14 particles with the Yukawa repulsion exp(−2r)/r in a periodic 3D cell

14 identical classical particles lie in a periodic cell of volume 14, which is a 1 : 1 : 2 box. They and their images interact by v(r) = exp(−2r)/r. Enclose e₀, the least value of the energy per particle e.

Bounds are rounded outwards (lower ones down, upper ones up). Gaps come from the printed bounds.

The edges are 1.913, 1.913, 3.826, and the wave exp(2πik·x) with indices (n₁ n₂ n₃) has k² = q/14.637, where q = 4n₁² + 4n₂² + n₃². Take Ewald's split v = s + w with s = ∫ exp(−τr²) exp(−1/τ) dτ/√(πτ) over τ > π, and let a hat denote the Fourier transform. Then e = b + ½ Σ s(r) + ½ Σ m ŵ(k). The first sum is over a particle's partners and images, averaged over particles, and the second over k ≠ 0, with m = |Σ exp(2πik·x)|²/196. The constant is b = [ŵ(0) − w(0)]/2 = 0.84012. Both sums are nonnegative, so e₀ ≥ 0.8401.

A Bravais lattice fits if its reciprocal basis has integer indices with determinant ±14. The best found are:
basis | q | first three r (partners) | ½ Σ s | ½ Σ m ŵ | e, at most
(0 2 0) (1 −1 −3) (2 −1 1) | 16, 17, 21 | 0.985 (2), 1.127 (2), 1.135 (4) | 0.0227 | 0.0214 | 0.8843
(0 2 0) (1 1 3) (2 0 −1) | 16, 17, 17 | 0.985 (2), 1.11 (4), 1.127 (2) | 0.0235 | 0.0223 | 0.8860
(1 0 3) (0 2 0) (2 −1 −1) | 13, 16, 21 | 0.985 (2), 1.076 (4), 1.127 (2) | 0.0256 | 0.0259 | 0.8917
(1 0 3) (2 0 −1) (1 −2 0) | 13, 17, 20 | 0.956 (2), 1.067 (2), 1.127 (2) | 0.0265 | 0.0259 | 0.8926
None of 304 numerical descents beats the first.

Following Delsarte and Yudin, move a function g(x) = Σ g_k cos(2πk·x)/14 from the first sum to the second. Both stay nonnegative if g lies below s summed over images and g_k ≥ −ŵ(k), and the bound rises by [g₀ − g(0)]/2. Linear programs find g, and Taylor bounds on boxes prove the inequality. Gaps are relative to the 0.0442 between b and the upper bound. Unused waves have g_k = 0, so their ½ Σ m ŵ is dropped, which is listed for the best trial on the same scale. The relaxed (dual) optimum can give an unused wave an impossible m ≤ −0.002, and the first with k² < 5.5 is named.
q up to | waves | lower bound | gap | dropped | violated | seconds
5 | 16 | 0.8499 | 78% | 48% | m(1 0 2) = −0.41 | 0.2
9 | 38 | 0.8582 | 59% | 48% | m(1 1 2) = −0.20 | 0.2
17 | 76 | 0.8673 | 38% | 13% | m(0 0 5) = −0.33 | 0.4
33 | 202 | 0.8792 | 12% | 0.23% | m(2 1 4) = −0.095 | 0.6
53 | 418 | 0.8800 | 9.7% | under 0.1% | m(1 1 7) = −0.019 | 1.4
69 | 624 | 0.8800 | 9.7% | under 0.1% | m(3 0 6) = −0.015 | 1.2
So 0.8800 ≤ e₀ ≤ 0.8843.

Some waves of the best certificate, with m averaged over those related by symmetry (uncertified; 0 means zero within the solvers' tolerance):
indices | number | q | k | ŵ | ŵ + g_k | m, relaxed | m, trial
(0 0 1) | 2 | 1 | 0.261 | 1.10 | 1.14 | 0 | 0
(0 0 2) | 2 | 4 | 0.523 | 0.262 | 0.271 | 0 | 0
(1 0 0) | 4 | 4 | 0.523 | 0.262 | 0.268 | 0 | 0
(1 0 2) | 8 | 8 | 0.739 | 0.0642 | 0.0554 | 0 | 0
(1 1 0) | 4 | 8 | 0.739 | 0.0642 | 0.0535 | 0 | 0
(0 0 3) | 2 | 9 | 0.784 | 0.0468 | 0.0405 | 0 | 0
(1 1 1) | 8 | 9 | 0.784 | 0.0468 | 0.0355 | 0 | 0
(1 1 2) | 8 | 12 | 0.905 | 0.0191 | 0.00870 | 0 | 0
(1 0 3) | 8 | 13 | 0.942 | 0.0144 | 0.00564 | 0 | 0
(0 0 4) | 2 | 16 | 1.046 | 0.00625 | 0.0028 | 0 | 0
(2 0 0) | 4 | 16 | 1.046 | 0.00625 | 0 | 0.39 | 0.50
(1 1 3) | 8 | 17 | 1.078 | 0.00477 | 0 | 0.39 | 0.50
(2 0 1) | 8 | 17 | 1.078 | 0.00477 | 0 | 0.033 | 0
(1 0 4) | 8 | 20 | 1.169 | 0.00216 | 0 | 0.24 | 0.25
(2 0 2) | 8 | 20 | 1.169 | 0.00216 | 0 | 0.039 | 0
(2 1 0) | 8 | 20 | 1.169 | 0.00216 | 0 | 0.026 | 0
(2 1 1) | 16 | 21 | 1.198 | 0.00166 | 0 | 0.22 | 0.25
(1 1 4) | 8 | 24 | 1.280 | 0.000770 | 0 | 0.19 | 0
(2 1 2) | 16 | 24 | 1.280 | 0.000770 | 0 | 0.12 | 0
(0 0 5) | 2 | 25 | 1.307 | 0.000598 | 0.0022 | 0 | 0
(2 1 4) | 16 | 36 | 1.568 | 3.99×10⁻⁵ | 0.00035 | 0 | 0.25
Over all waves, and from unrounded values, the trial's ½ Σ (ŵ + g_k) m is 24% of the gap, with 17% from (2 1 4), and its pairs' s − g is the rest.

The infinite fcc crystal has e = 0.8802. That lies within the enclosure, so no frustration is proved.